Anharmonic zero-point energy of HPF

In dimensionless normal coordinates q ∈ ℝ³, without rotational and Coriolis terms, model HPF by H = Σωᵢ(pᵢ² + qᵢ²)/2 + V₃ + V₄ + 0.6Σqᵢ⁶, with pᵢ = −i∂ᵢ. In cm⁻¹, ω₁ = 2303 (P–H stretch), ω₂ = 969 (bend) and ω₃ = 816 (P–F stretch), and

V₃ = −242q₁³ + 119q₁q₂² − 53q₁q₂q₃ − 23q₂³ − 26q₂²q₃ − 46q₃³,
V₄ = 33q₁⁴ − 77q₁²q₂² − 1.3q₁²q₃² + 4.8q₂⁴ + 1.4q₂²q₃² + 3.6q₃⁴.

These are the leading terms, rounded, of a fit to B3LYP/def2-TZVPP gradients, and the sextic wall is added by hand. Bound the lowest eigenvalue E. All claims are about this model, not about experiment.

Bounds, including any figure marked "at least", are rounded outwards (lower ones down, upper ones up), and the threshold for t is rounded up. Widths and percentages come from the printed numbers.

The wall is needed. Without it, the potential along q = t(1, 1, 0) is 1636t² − 146t³ − 39.2t⁴, negative beyond t = 4.87, so a wave packet moved out there has arbitrarily low energy.

The harmonic ground state has energy 2044, plus ¾(33 + 4.8 + 3.6) + ¼(−77 − 1.3 + 1.4) = 11.825 from V₄ and 3.375 from the wall. So E ≤ 2059.2. At second order, V₃'s mean slopes lower this by 303.5²/4606 + 34.5²/1938 + 82²/1632 = 24.73, and its three-quantum states by 8.12 (6.36 from q₁³). The result, 2026.35, is no bound.

For polynomials Wᵢ(q), ‖(∂ᵢ + Wᵢ)ψ‖² ≥ 0 says that pᵢ² ≥ ∂ᵢWᵢ − Wᵢ². So E ≥ L if the potential plus Σωᵢ(∂ᵢWᵢ − Wᵢ²)/2 − L is a sum of squares. A semidefinite program finds W and a Gram matrix of size 20, which are then made exact and checked. The slack is the distance from L to the best upper bound, 2027.96, relative to the 31.2 by which the harmonic state lies above that.

terms in Wᵢ | coefficients | L | slack | time
linear | 12 | 1438.7 | 1890% | 100 ms
linear, and qᵢ², qᵢ³ | 18 | 1923.1 | 336% | 100 ms
any quadratic (without qᵢ³) | 30 | 1786.0 | 776% | 100 ms
cubic in qᵢ and one other mode | 48 | 2009.3 | 60% | 200 ms
any cubic | 60 | 2024.2 | 12% | 200 ms

Ritz's method gives E ≤ 2035.20 with up to 2 quanta (10 states), 2028.03 with up to 4 quanta (35 states) and 2027.96 with up to 6 quanta (84 states). Up to 14 quanta change none of these digits.

The last certificate's largest terms are

W₁ ≈ 0.995q₁ − 0.103q₁² − 0.09 + 0.023q₂² − 0.015q₁q₂²
W₂ ≈ 0.993q₂ + 0.065q₁q₂ − 0.042q₁²q₂ − 0.026 − 0.023q₂²
W₃ ≈ 1.003q₃ − 0.066 − 0.055q₃² − 0.016q₁q₂ − 0.011q₂²

To first order, −242q₁³ calls for 3·(−242)/6909 = −0.11 as the coefficient of q₁² in W₁; the optimum has −0.10. The dual program is a relaxation: it minimizes the energy over moments of q that obey just these inequalities. The next table gives the fall in L when one Wᵢ alone is kept linear, and uncertified moments for linear W / cubic W / the best Ritz state.

mode | loss | ⟨q⟩ | ⟨q²⟩ | ⟨q⁴⟩
1 (2303) | 260 | 0.081 / 0.133 / 0.129 | 0.765 / 0.537 / 0.532 | 17.62 / 0.77 / 0.88
2 (969) | 15 | 0.013 / 0.038 / 0.037 | 0.763 / 0.511 / 0.509 | 14.66 / 0.79 / 0.77
3 (816) | 33 | 0.061 / 0.099 / 0.097 | 0.611 / 0.512 / 0.510 | 3.93 / 0.78 / 0.79

Of the first row's slack, the second row (one-mode terms) removes 82%, and the fourth (those and pairs of modes) 97%. For this model of HPF, 2024.2 ≤ E ≤ 2027.96, a width of 0.19% of E. The harmonic value 2044 is too high by at least 16, and the second-order one is not excluded. With the wall raised from 0.6, the same methods give [2029.3, 2035.5] (width 6.2) at 1.8 and [2044, 2059] (width 15) at 6.

Gaps and ratios use the printed bounds unless stated. Intermediate decimals and uncertified values are each rounded from full precision, but the second-order result uses the printed terms. The final lower bound is the row 'any cubic', and needs its whole certificate, not just the terms printed.